Partition function of an Ising spin glass on a wheel of 9 spokes

Spins σ = ±1 on sites a to j have H = −ΣJσσ′ over 18 bonds.
J = 1: ac, ad, ah, ai, aj, bc, bj, cd, de, ef, gh, ij
J = −1: ab, ae, af, ag, fg, hi
Bound ln Z at kT = 2.

Bounds are rounded outwards (lower ones down, upper ones up), and the gaps between them come from the printed numbers.

As a trial state, keep only the tree ad, af, aj, bc, cd, ef, gh, hi, ij. Correlations multiply along it, with t = tanh(1/2) = 0.4621, so the other bonds' J⟨σσ⟩ are: ab via dc, −t³; ac via d, t²; ae via f, t²; ag via jih, t⁴; ah via ji, −t³; ai via j, t²; bj via cda, t⁴; de via af, −t³; fg via ajih, −t⁵. Gibbs–Bogoliubov adds (3t² − 3t³ + 2t⁴ − t⁵)/T to 10 ln 2 + 9 ln cosh(1/2), so ln Z ≥ 8.219. Retuning the tree's correlations gives 8.290, with aj moving most, to 0.67.

If a random tree contains each bond with probability ρ, then H is the mean of tree models with couplings J/ρ, and convexity bounds ln Z from above. With the two trees
ac, ad, ah, ai, aj, bj, de, ef, fg
ab, ae, af, ag, bc, cd, gh, hi, ij
equally likely, ln Z ≤ 10 ln 2 + 9 ln cosh(1) ≤ 10.836. Over all 5,776 spanning trees, ρ is the effective resistance: 17/38 on ab, ac, ad, ae, af, ag, ah, ai, aj; 21/38 on bc, bj, cd, de, ef, fg, gh, hi, ij. That gives 10.857.

Any n sites can hold Σρ ≤ n − 1, and within that limit the best ρ evens out |J|/ρ. The densest part is the whole graph, with Σ|J| = 18 for nine tree bonds. So ln Z ≤ 10 ln 2 + 9 ln cosh(1) ≤ 10.836, whatever the signs.

Splitting Z by the relative signs of some spins merges them into one, which feels the sum of their fields. Each line bounds one branch's ln Z with its own best ρ, after any constant ΣJσσ′/T among the merged spins.
a = b: field 2c + d − e − f − g + h + i + 2j; −1/2 + 9 ln 2 + 8 ln cosh(17/16) ≤ 9.596
a = −b: field d − e − f − g + h + i; 1/2 + 9 ln 2 + 6 ln cosh(11/12) + 2 ln cosh(1/2) ≤ 9.210
a = b = g: field 2c + d − e − 2f + 2h + i + 2j; −1 + 8 ln 2 + 3 ln cosh(7/6) + 4 ln cosh(9/8) ≤ 8.3717
a = b = −g: field 2c + d − e + i + 2j; 8 ln 2 + 5 ln cosh(1) + 2 ln cosh(1/2) ≤ 7.9544
a = −b = g: field d − e − 2f + 2h + i; 8 ln 2 + 5 ln cosh(1) + 2 ln cosh(1/2) ≤ 7.9544
a = −b = −g: field d − e + i; 1 + 8 ln 2 + 2 ln cosh(3/4) + 5 ln cosh(1/2) ≤ 7.6623
a = b = g = d: field 3c − 2f + 2h + i + 2j; −1/2 + 7 ln 2 + ln cosh(3/2) + 3 ln cosh(7/6) + ln cosh(1) + ln cosh(1/2) ≤ 7.460
a = b = g = −d: field c − 2e − 2f + 2h + i + 2j; −3/2 + 7 ln 2 + 2 ln cosh(5/4) + 3 ln cosh(7/6) + ln cosh(1/2) ≤ 6.442
a = b = −g = d: field 3c + i + 2j; 1/2 + 7 ln 2 + ln cosh(3/2) + 2 ln cosh(1) + 2 ln cosh(1/2) ≤ 7.316
a = b = −g = −d: field c − 2e + i + 2j; −1/2 + 7 ln 2 + 3 ln cosh(1) + 3 ln cosh(1/2) ≤ 6.014
a = −b = g = d: field c − 2f + 2h + i; 1/2 + 7 ln 2 + 3 ln cosh(1) + 3 ln cosh(1/2) ≤ 7.014
a = −b = g = −d: field −c − 2e − 2f + 2h + i; −1/2 + 7 ln 2 + 2 ln cosh(5/4) + 2 ln cosh(1) + 2 ln cosh(1/2) ≤ 6.732
a = −b = −g = d: field c + i; 3/2 + 7 ln 2 + 5 ln cosh(1/2) ≤ 6.953
a = −b = −g = −d: field −c − 2e + i; 1/2 + 7 ln 2 + ln cosh(1) + 5 ln cosh(1/2) ≤ 6.387
The table sums Z over these branches and those of further splits, giving each its own retuned tree for the lower bound. The spins are picked greedily for the upper bound, in an untimed search. Gaps are relative to ln Z − 10 ln 2, which by enumeration is 1.780.
spins merged | ln Z ≥ | ln Z ≤ | gap | time
ab | 8.451 | 10.115 | 93% | 0.09 s
abg | 8.600 | 9.405 | 45% | 0.1 s
abgd | 8.680 | 8.971 | 16% | 0.2 s
abgdi | 8.709 | 8.718 | 0.51% | 0.1 s
abgdie | 8.710 | 8.711 | 0.056% | 0.05 s

Of nine rings of 3 bonds, abc, abj, ade, afg, agh and ahi are frustrated; of nine rings of 4 bonds, abcd, abji, acde, adef, aefg and ahij are frustrated. Enumeration gives the levels −10 (×6), −8 (×32), −6 (×82), −4 (×140), … and ln Z = 8.711. Bethe's choice ρ = 1 gives 9.094, which the bounds already show to be too high. At other temperatures, without branching, ln Z is bounded as follows.
T | tree ≥ | exact | reweighted ≤
8 | 7.00 | 7.07 | 7.21
4 | 7.25 | 7.44 | 8.02
1 | 12.08 | 12.51 | 18.86
1/2 | 21.48 | 21.89 | 36.70